Gap of an Ising-like XXZ ferromagnet on the kagome lattice

Spins ½ sit on the kagome lattice (each site has 4 neighbours). H sums a term h over the bonds: P + 3Q, where P projects on |↑↑⟩ − |↓↓⟩ and Q on the singlet. Bound the least nonzero level Δ in the limit of large tori.

All bounds are rounded outwards (lower ones down, upper ones up). The percentage width comes from the printed bounds.

In Pauli matrices, h = 1 − XX′ − (1/2)YY′ − (1/2)ZZ′. The two uniform products of |↑⟩ ± |↓⟩ have zero energy, and overlap by 0 per site.

Upper bounds. Call one ground state's spin 0 and the orthogonal spin 1. Then h gives 01 the energy 2, with amplitude −1 for 01 ↔ 10. Waves of a few flips become orthogonal to both ground states on large tori. One flip spread evenly over all sites costs 4 × 1 = 4.

Lower bounds come from H² ≥ γH. In H², products of disjoint bonds are ≥ 0, and adjacent ones obey {h,h′} ≥ −c(h + h′), with c set by the worse parity sector of three spins:
on ↑↑↑, ↓↓↑, ↓↑↓, ↑↓↓: h + h′ = [[2,−1,0,−1], [−1,4,−3,0], [0,−3,6,−3], [−1,0,−3,4]]/2, {h,h′} = [[1,−2,3,−2], [−2,3,−6,5], [3,−6,9,−6], [−2,5,−6,3]]/2, c = 1/2
Also h ≤ h² ≤ 3h. So each bond is left with γ = 1 − 6 × 1/2 ≈ −2.0, which proves nothing.

Knabe's argument squares the star of bonds at each site, which counts each adjacent pair once and each h² twice. The star of 4 has gap 5 − √13 ≥ 1.394. Then each bond is left with γ = 1.394 + 1.394 − 3 ≈ −0.21, which proves nothing.
The triangles of bonds have gap 2. Square each instead, correct the count of h², and pay c for the adjacent pairs left over. Then each bond is left with γ = 1 × 2 − 4 × 1/2 = 0, which proves nothing.

A semidefinite program instead splits H² − γH, sharing out its nearby products and each P and Q among clusters so that every cluster's operator is ≥ 0:
clusters added | shapes so far | unknown weights | Δ ≥ | seconds
three connected sites | 2 | 4 | 2.49 | 0.02
a site with its neighbours and all their mutual bonds | 3 | 13 | 3.07 | 0.06
loops of 3 and 6 sites | 4 | 18 | 3.24 | 0.1
all connected sets of 4 | 7 | 40 | 3.89 | 0.2
all connected sets of 5 | 15 | 137 | 3.99998 | 0.4

So 3.99998 ≤ Δ ≤ 4, a width of under 0.001% of the upper bound.